22 free fermions in a polyomino of 16 squares

· · · A · ·
· B C D · ·
E F G H I J
K L M N · ·
· O P · · ·

A to P are unit squares. Spinless fermions fill the lowest 22 levels λₙ of the continuum −∇² in their union, which has hard walls. Bound each level and the total energy. How sharp is Yang's inequality?

Bounds are rounded outwards (lower ones down, upper ones up). Gaps and percentages come from the printed bounds.

With area 16, the Li–Yau bound on the sum is 2π×22²/16 ≥ 190.0. Cutting the region into rectangles, and freeing each side that isn't entirely wall, lowers every level. A rectangle's levels are π² times the sum of (half-waves/length)² along x and y:

piece | size | hard on | levels/π²
A | 1×1 | left, right, top | 1 + (1/2)² = 5/4; too high: 1 + (3/2)² = 13/4
BCFGLMOP | 2×4 | bottom, top | 0 + (1/4)² = 1/16; 0 + (1/2)² = 1/4; (1/2)² + (1/4)² = 5/16; (1/2)² + (1/2)² = 1/2; 0 + (3/4)² = 9/16; (1/2)² + (3/4)² = 13/16; 0 + 1 = 1; 1 + (1/4)² = 17/16; (1/2)² + 1 = 5/4; 1 + (1/2)² = 5/4; 0 + (5/4)² = 25/16; 1 + (3/4)² = 25/16; too high: (1/2)² + (5/4)² = 29/16
D | 1×1 | right | (1/2)² + 0 = 1/4; (1/2)² + 1 = 5/4; too high: (3/2)² + 0 = 9/4
EK | 1×2 | left, bottom, top | (1/2)² + (1/2)² = 1/2; (1/2)² + 1 = 5/4; too high: (1/2)² + (3/2)² = 5/2
HN | 1×2 | bottom | 0 + (1/4)² = 1/16; 0 + (3/4)² = 9/16; 1 + (1/4)² = 17/16; 0 + (5/4)² = 25/16; 1 + (3/4)² = 25/16; too high: 1 + (5/4)² = 41/16
IJ | 2×1 | right, bottom, top | (1/4)² + 1 = 17/16; (3/4)² + 1 = 25/16; too high: (5/4)² + 1 = 41/16

Hard partitions raise every level:

piece | size | levels/π²
A | 1×1 | 1 + 1 = 2; too high: 1 + 2² = 5
BCDFGHLMN | 3×3 | (1/3)² + (1/3)² = 2/9; (1/3)² + (2/3)² = 5/9; (2/3)² + (1/3)² = 5/9; (2/3)² + (2/3)² = 8/9; (1/3)² + 1 = 10/9; 1 + (1/3)² = 10/9; (2/3)² + 1 = 13/9; 1 + (2/3)² = 13/9; (1/3)² + (4/3)² = 17/9; (4/3)² + (1/3)² = 17/9; 1 + 1 = 2; (2/3)² + (4/3)² = 20/9; (4/3)² + (2/3)² = 20/9; 1 + (4/3)² = 25/9; (4/3)² + 1 = 25/9; too high: (1/3)² + (5/3)² = 26/9
EK | 1×2 | 1 + (1/2)² = 5/4; 1 + 1 = 2; too high: 1 + (3/2)² = 13/4
IJ, OP | 2×1 | (1/2)² + 1 = 5/4; 1 + 1 = 2; too high: (3/2)² + 1 = 13/4

Crouzeix–Raviart levels μₙ on triangles of diameter at most h give 1/λₙ ≤ 1/μₙ + (0.1893h)² (Liu). This proves λ₂₅ ≥ 25.2, which lets the Lehmann–Goerisch method turn 24 piecewise polynomial Ritz functions into lower bounds. Level by level, there are four lower bounds and two upper ones:

n | ≥ cut | ≥ enclosing 6×5 box | ≥ Liu | ≥ Lehmann | ≤ Ritz | ≤ partitioned
1 | 0.61 | 0.66 | 1.59 | 1.6051 | 1.6052 | 2.20
2 | 0.61 | 1.49 | 3.46 | 3.4929 | 3.4930 | 5.49
3 | 2.46 | 1.85 | 4.37 | 4.4134 | 4.4135 | 5.49
4 | 2.46 | 2.67 | 6.15 | 6.2125 | 6.2126 | 8.78
5 | 3.08 | 2.86 | 6.39 | 6.4548 | 6.4549 | 10.97
6 | 4.93 | 3.82 | 8.58 | 8.6880 | 8.6881 | 10.97
7 | 4.93 | 4.04 | 9.47 | 9.6010 | 9.6012 | 12.34
8 | 5.55 | 4.64 | 9.94 | 10.0918 | 10.0920 | 12.34
9 | 5.55 | 4.78 | 10.83 | 10.9517 | 10.9519 | 12.34
10 | 8.01 | 5.96 | 11.59 | 11.7111 | 11.7112 | 14.26
11 | 9.86 | 6.02 | 12.73 | 12.9200 | 12.9202 | 14.26
12 | 10.48 | 6.59 | 13.65 | 13.8289 | 13.8290 | 18.65
13 | 10.48 | 7.24 | 14.38 | 14.6172 | 14.6174 | 18.65
14 | 10.48 | 7.41 | 15.07 | 15.3237 | 15.3239 | 19.74
15 | 12.33 | 7.93 | 15.98 | 16.2444 | 16.2446 | 19.74
16 | 12.33 | 8.43 | 16.82 | 17.0718 | 17.0722 | 19.74
17 | 12.33 | 8.78 | 17.54 | 17.8317 | 17.8320 | 19.74
18 | 12.33 | 10.14 | 19.35 | 19.7391 | 19.7393 | 19.74
19 | 12.33 | 10.26 | 19.45 | 19.8657 | 19.8663 | 21.94
20 | 15.42 | 10.40 | 20.30 | 20.6914 | 20.6920 | 21.94
21 | 15.42 | 10.70 | 22.02 | 22.5503 | 22.5522 | 27.42
22 | 15.42 | 10.96 | 22.73 | 23.2314 | 23.2374 | 27.42

Below, bracketing sums the cut and partitioned columns, and the finer Liu row and the last row sum theirs. The other rows are separate runs. Rows with a polynomial degree use Lehmann–Goerisch and Ritz, on meshes that are plain or graded towards the re-entrant corners. Liu's totals are compared with the last upper bound.

method | size | total ≥ | total ≤ | gap/upper | time
bracketing | 6 and 5 pieces | 187 | 345 | 46% | –
Liu, h = 0.50 | 362 edges | 230.3 | – | 20% | 70 ms
Liu, h = 0.13 | 6056 edges | 282.3 | – | 1.7% | 0.8 s
degree 2 | 107 functions | no bound, as Ritz value 24 is 28.85 | 315.6 | – | 7 ms
degree 3 | 256 functions | 266 | 289 | 8.0% | 30 ms
degree 3, graded | 868 functions | 277 | 288 | 3.8% | 70 ms
degree 5, graded | 4226 functions | 287.137 | 287.151 | 0.0049% | 0.4 s

In the plane, Yang's second inequality limits each level to three times the mean of those before it. For n = 2 to 22, the Ritz values make that at most 4.82, 7.65, 9.52, 11.8, 13.4, 15.5, 17.4, 19.0, 20.6, 22.0, 23.5, 25.0, 26.5, 27.9, 29.3, 30.7, 32.0, 33.5, 34.9, 36.3, 37.8. It comes closest at n = 2, where Lehmann's bound is 72% of the limit.